Ternary alloy on the NbO net: how to share the energy among clusters

The infinite NbO net consists of the integer points (x, y, z) with one or two odd coordinates, with metric R² = x² + y² + z². Each site holds an atom X, Y or Z. An X or Y has the energy −μ, and a pair of them has V, labelled by its symmetry class and species. Z has no energy.

class | R² | example | pairs per site
1 | 1 | (1,0,0) to (1,1,0) | 2

Bound the ground-state energy per site, E₀, for (V₁_XX, V₁_YY, V₁_XY, μ_X, μ_Y) = (3, 1, 2, 4, 2), (5, 5, 1, 8, 9) and (5, 5, 2, 6, 8).

With θ and P the fractions of sites and of ordered pairs that hold those species, the energy per site is E = 2V₁_XX P₁_XX + 2V₁_YY P₁_YY + 4V₁_XY P₁_XY − μ_X θ_X − μ_Y θ_Y. If a cluster's energy ε averages to E over its symmetry images, then E₀ ≥ min ε. Equal shares divide each coefficient by the number of such terms in the cluster. Optimized shares, from a linear program, move weight between terms that are congruent under the lattice's symmetries. Consistent marginals also allow differences of congruent products that are not in H, which average to zero too. Every bound is checked exactly on all states. The clusters need not be nested, and a site's letter also stands for its value.

sites | cluster | terms in θ_X, θ_Y, P₁_XX, P₁_YY, P₁_XY | states up to symmetry
2 | a (1,0,0), b (1,1,0) | 2, 2, 1, 1, 2 | 6
3 | a (1,0,0), b (0,1,0), c (1,1,0) | 3, 3, 2, 2, 4 | 18
6 | a (1,0,0), b (0,1,0), c (1,1,0), d (0,0,1), e (1,0,1), f (0,1,1) | 6, 6, 6, 6, 12 | 92
8 | a (−1,−1,0), b (0,−1,0), c (1,−1,0), d (−1,0,0), e (1,0,0), f (−1,1,0), g (0,1,0), k (1,1,0) | 8, 8, 8, 8, 16 | 954

The 2-site cluster can be checked by hand. The table below lists its states up to symmetry, with their sums of the terms in θ_X, θ_Y, P₁_XX, P₁_YY, P₁_XY, and their energies.
For (3, 1, 2, 4, 2), equal shares for (θ_X, θ_Y, P₁_XX, P₁_YY, P₁_XY) are (−2, −1, 6, 2, 4), which gives ε₁ ≥ −2.
For (5, 5, 1, 8, 9), equal shares are (−4, −9/2, 10, 10, 2), which gives ε₂ ≥ −13/2.
For (5, 5, 2, 6, 8), equal shares are (−3, −4, 10, 10, 4), which gives ε₃ ≥ −4.

ab | sums of its terms | ε₁ | 2ε₂ | ε₃
ZZ | 0, 0, 0, 0, 0 | 0 | 0 | 0
ZX | 1, 0, 0, 0, 0 | −2 | −8 | −3
ZY | 0, 1, 0, 0, 0 | −1 | −9 | −4
XX | 2, 0, 1, 0, 0 | 2 | 4 | 4
XY | 1, 1, 0, 0, 1 | 1 | −13 | −3
YY | 0, 2, 0, 1, 0 | 0 | 2 | 2

For (3, 1, 2, 4, 2), take species X where x + y + z ≡ 0 mod 2; otherwise species Z (6-site cell). Its moments (θ_X, θ_Y, P₁_XX, P₁_YY, P₁_XY) are (1/2, 0, 0, 0, 0), so E₀ ≤ −2. The table gives a lowest state of each cluster under equal shares, and its lower bounds. Gaps, in brackets, are relative to the ordering energy (a uniformly random configuration’s energy minus this one’s), −2/9 + 2 = 16/9. Consistent marginals gain nothing over optimized shares on these clusters. An entry “same” repeats the bound to its left.

sites | lowest state | equal | optimized
2 | ZX | −2 | same
3 | XXZ | −8/3 (38%) | −2
6 | ZZXZXX | −2 | same
8 | ZXZXXZXZ | −2 | same

So E₀ = −2. On 3 sites equal shares pick XXZ, which, averaged over the cluster's symmetries, gives ⟨aˣ⟩ = 1 but ⟨cˣ⟩ = 0 (aˣ is 1 if a holds X, and otherwise 0), although these are congruent.

For (5, 5, 1, 8, 9), take species Y where x + y + z ≡ 0 mod 2; otherwise species X (6-site cell). Its moments are (1/2, 1/2, 0, 0, 1/2), so E₀ ≤ −13/2. Gaps, in brackets, are relative to the ordering energy, −3 + 13/2 = 7/2. Consistent marginals gain nothing over optimized shares on these clusters.

sites | lowest state | equal | optimized
2 | XY | −13/2 | same
3 | YYX | −20/3 (4.8%) | −13/2
6 | XXYXYY | −13/2 | same
8 | XYXYYXYX | −13/2 | same

So E₀ = −13/2. On 3 sites equal shares pick YYX, which gives ⟨aʸcˣ⟩ = 1 but ⟨aˣcʸ⟩ = 0.

For (5, 5, 2, 6, 8), take species Y where x + y + z ≡ 0 mod 2; otherwise species Z (6-site cell). Its moments are (0, 1/2, 0, 0, 0), so E₀ ≤ −4. Gaps, in brackets, are relative to the ordering energy, −14/9 + 4 = 22/9. Consistent marginals gain nothing over optimized shares on these clusters.

sites | lowest state | equal | optimized
2 | ZY | −4 | same
3 | YYZ | −16/3 (55%) | −4
6 | ZZYZYY | −4 | same
8 | ZYZYYZYZ | −4 | same

So E₀ = −4. On 3 sites equal shares pick YYZ, which gives ⟨aʸ⟩ = 1 but ⟨cʸ⟩ = 0.

The linear programs for the two largest clusters took 0.04 s on 6 sites and 0.3 s on 8 sites.